The magnetization curve of the spin-1 Heisenberg chain with single-ion anisotropy

Each site n ∈ ℤ has a spin Sₙ of length 1 (ħ = 1), and

H = H₀ − h Sᶻ_total, with H₀ = Σₙ [Sₙ·Sₙ₊₁ − 0.25 (Sᶻₙ)²].

Bound M, the ground state's Sᶻ per site, for h ≥ 0.

Bounds on energies, M and h are rounded outwards (lower ones down, upper ones up). Widths come from the printed bounds.

Let e(h) be the ground-state energy per site. At h = 0.9, the translates of

K = 0.15 S₁·S₂ + 0.35 S₂·S₃ + 0.35 S₃·S₄ + 0.15 S₄·S₅ − 0.03 (Sᶻ₁)² − 0.07 (Sᶻ₂)² − 0.05 (Sᶻ₃)² − 0.07 (Sᶻ₄)² − 0.03 (Sᶻ₅)² − 0.05 Sᶻ₁ − 0.23 Sᶻ₂ − 0.34 Sᶻ₃ − 0.23 Sᶻ₄ − 0.05 Sᶻ₅

add up to H. The lowest sectors of K begin at −1.646 for total Sᶻ = −1 (45 states), −1.641 for 0 (51), −1.6594 for 1 (45) and −1.561 for 2 (30). So e(0.9) ≥ −1.660.

Below, L ≤ e comes in the same way from clusters of up to seven spins, with optimized weights. These are separate certificates, which are not printed, and L(0.9) = −1.627 improves on the bound from K. A matrix-product state with ⟨H₀⟩ ≤ ε and magnetization m (both rounded safely) gives e ≤ U = ε − hm, rounded up. Reversing all spins shows that M ≥ 0 for h > 0. A ground state at h is a trial state at h′, so (h′ − h)M ≤ U(h) − L(h′), and the best h′ on each side gives the last column. A cluster certificate proves M = 1 for h > 3.751.

h | ε | m | U | L | proved M
0 | −1.5772 | 0 | −1.5772 | −1.596 | within ±0.052
0.3 | −1.5772 | 0 | −1.5772 | −1.599 | 0 to 0.083
0.6 | −1.5772 | 0 | −1.5772 | −1.608 | 0 to 0.16
0.9 | −1.4973 | 0.1105 | −1.5967 | −1.627 | 0.0007 to 0.23
1.2 | −1.4197 | 0.1846 | −1.6412 | −1.668 | 0.05 to 0.30
1.5 | −1.3208 | 0.2578 | −1.7075 | −1.731 | 0.13 to 0.37
1.8 | −1.1955 | 0.3337 | −1.7961 | −1.818 | 0.21 to 0.45
2.1 | −1.0387 | 0.414 | −1.9081 | −1.929 | 0.30 to 0.52
2.4 | −0.8455 | 0.4999 | −2.0452 | −2.063 | 0.38 to 0.61
2.7 | −0.6151 | 0.5902 | −2.2086 | −2.226 | 0.48 to 0.69
3 | −0.3571 | 0.6807 | −2.3992 | −2.414 | 0.57 to 0.77
3.3 | −0.0771 | 0.7696 | −2.6167 | −2.628 | 0.67 to 0.85
3.6 | 0.2826 | 0.8736 | −2.8623 | −2.8715 | 0.78 to 0.96
3.9 | 0.75 | 1 | −3.15 | −3.15 | 1

The trial states stay at m ≈ 0 from h = 0 to 0.6, but with U − L up to 0.0308 there, M is held only loosely. The trial state at h = 0 has, averaged over n, ⟨Sₙ·Sₙ₊₁⟩ = −1.391 and ⟨(Sᶻₙ)²⟩ = 0.744.

At h = 0.3, the rows 0 and 0.9 give (−1.596 + 1.5772)/0.3 ≤ M ≤ (−1.5772 + 1.627)/0.6. That interval depends on the cluster as follows. The row S₁…S₅ beats the −1.660 of K on the same cluster, because K has simple weights in place of the optimal ones.

cluster | L(0) | L(0.9) | M(0.3) | width, as a part of saturation | time
S₁S₂ | −2.172 | −2.172 | 0 to 0.992 | 99% | 0.04 s
S₁S₂S₃ | −1.677 | −1.738 | 0 to 0.27 | 27% | 0.09 s
S₁…S₄ | −1.674 | −1.69 | 0 to 0.19 | 19% | 0.1 s
S₁…S₅ | −1.614 | −1.656 | 0 to 0.14 | 14% | 0.7 s
S₁…S₆ | −1.612 | −1.635 | 0 to 0.097 | 9.7% | 2 s
up to 7 spins | −1.596 | −1.627 | 0 to 0.083 | 8.3% | 3 s

The rounded table can't prove an exactly flat plateau, but it limits how wide one can be. A state of magnetization M has ⟨H₀⟩ ≥ L + hM for every row of the first table. To be a ground state it must lie at or below every trial energy, which is possible only between the fields listed here for chosen values of M.

M | ⟨H₀⟩ ≥ | lowest h | highest h
0 | −1.596 | 0 | (−1.4973 + 1.596)/0.1105 ≤ 0.90
1/2 | −0.863 | (−0.863 + 1.0387)/(0.5 − 0.414) ≥ 2.04 | (−0.6151 + 0.863)/(0.5902 − 0.5) ≤ 2.75